Six spin-½ electrons on Haldane's sphere at 2l = 8 with softened Coulomb repulsion in the n = 1 level, total spin 0

N = 6 spin-½ electrons share the 9 orbitals of one Landau level on a sphere, a finite shell with l = 4. That is the value 2l = (3/2) N − 1 of the singlet ν = 2/3 state. With n_m the number of pairs of angular momentum 2l − m (spin triplets for odd m, singlets otherwise), and Haldane's pseudopotentials V_m as coefficients,
H = 0.2838 n₀ + 0.2735 n₁ + 0.2648 n₂ + 0.2575 n₃ + 0.2514 n₄ + 0.2465 n₅ + 0.2429 n₆ + 0.2405 n₇ + 0.2393 n₈.
These are the rounded values for 1/√(r² + 9) (in units of e²/εℓ) in the n = 1 Landau level, with r the chord in magnetic lengths ℓ and radius √3. There is no neutralizing background. Bound the lowest energy E with total spin S = 0.

Bounds are rounded outwards (lower ones down, upper ones up), and the certificate's constant down. Gaps come from the printed numbers.

The 9 numbers n_m ≥ 0 sum to 15, of which S(S + 1)/2 + 3N(N − 2)/8 = 9 are triplets. Spread evenly over the pair states they give 3.943287, the mean energy of all 2,520 states with S = S_z = 0. The best S = 0 vector in 500 occupation states (40 ms) gives E ≤ 3.881175. Gaps to the upper bound are given as shares of the 0.062112 gained below that mean.

Minimizing ⟨H⟩ over mean n_m, under conditions that every state obeys, bounds E from below. The rank-k density multipole has the square G_k = 6 + 2 Σ R_k(m) n_m ≥ 0, where the 6j symbol in R_k(m) = 9(−1)^m{4 4 8−m; 4 4 k} makes it a polynomial in x = (8 − m)(9 − m)/40 − 1: R₁ = x, R₂ = (120 x² + 3 x − 40)/77. The spin density gives G′_k = 18 + 2 (Σ_triplet − 3 Σ_singlet) R_k n_m ≥ 0.
With G₁ alone, the minimum 3.880633 has n₂ = 6, n₃ = 20/3 and n₅ = 7/3, where R₁ ≈ 0.050, −0.250, −0.700 and G₁ = 0.
With G₁ and G₂ alone, the minimum 3.880878 has n₁ ≈ 2.20, n₂ = 6, n₃ = 50/39 and n₅ = 182/33, where R₂ ≈ −0.255, −0.514, −0.432, 0.217 and G₁ = G₂ = 0.
Each row gives the bound, and the multipole that its minimum violates most (relative to its constant term), both from unrounded n_m.
conditions | E ≥ | gap | worst multipole | time
G_k, k ≤ 1 | 3.880633 | 0.87% | G₂ = −4.9 | <1 ms
G_k, k ≤ 2 | 3.880878 | 0.48% | G′₄ = −1.2 | <1 ms
all G_k, G′_k | 3.880903 | 0.44% | all ≥ 0 | 2 ms
Onsager's choice, subtracting the potential's own multipole expansion, gives 3.879571 (gap 2.6%).

A rounded certificate for the full linear program subtracts
0.012307 G₁ + 0.000084 G₂ + 0.000021 G′₄ + 0.000012 (triplets − 9)
from H, leaving the constant −0.07461600 and pair energies ≥ 0.26370096. So E ≥ 15·0.26370096 − 0.07461600 ≥ 3.880898. The unrounded certificate, which isn't printed, proves the stronger 3.880903.

For cubic O, O†O + OO† has no three-body part, so it constrains the n_m too. Its positivity for O = a†a†a† (T1: 18 blocks up to 3×3, 20 ms) leaves the bound as it is. Adding O = a†a†a (T2: 24 blocks up to 9×9, 60 ms) gives 3.881114 (gap 0.098%). In all, 3.881114 ≤ E ≤ 3.881175, with the lower bound from the run with T2, whose own certificate isn't printed.

The mean n_m at each optimum, and the structure factor from all the unrounded n_m (uncertified):
m | x | spread evenly | linear program | + T1, T2 | best trial
0 | 0.80 | 2.27 | 0 | 0.00 | 0.02
1 | 0.40 | 3.75 | 2.31 | 2.86 | 2.91
2 | 0.05 | 1.73 | 5.71 | 4.80 | 4.51
3 | −0.25 | 2.75 | 1.36 | 1.84 | 2.17
4 | −0.50 | 1.20 | 0.29 | 0.90 | 1.19
5 | −0.70 | 1.75 | 5.32 | 3.46 | 2.82
6 | −0.85 | 0.67 | 0 | 0.30 | 0.25
7 | −0.95 | 0.75 | 0 | 0.84 | 1.10
8 | −1.00 | 0.13 | 0 | 0.00 | 0.03
G_k/6 for k = 1, …, 8, linear program: 0, 0, 0.94, 0.65, 2.06, 1.48, 0.15, 0.56.
+ T1, T2: 0.00, 0.17, 0.67, 0.89, 1.57, 1.25, 0.63, 0.55.
Best trial: 0.00, 0.19, 0.64, 1.02, 1.36, 1.20, 0.77, 0.55.

The same conditions, spin by spin:
S | E ≥ | E ≤
0 | 3.881114 | 3.881175
1 | 3.881142 | 3.881915
2 | 3.881223 | 3.881493
3 | 3.881401 | 3.882723
The ground state must have S = 0 or 1. A Zeeman term −B S_z forces S = 3 when B > 0.001500, and can't when 0 ≤ B < 0.000075.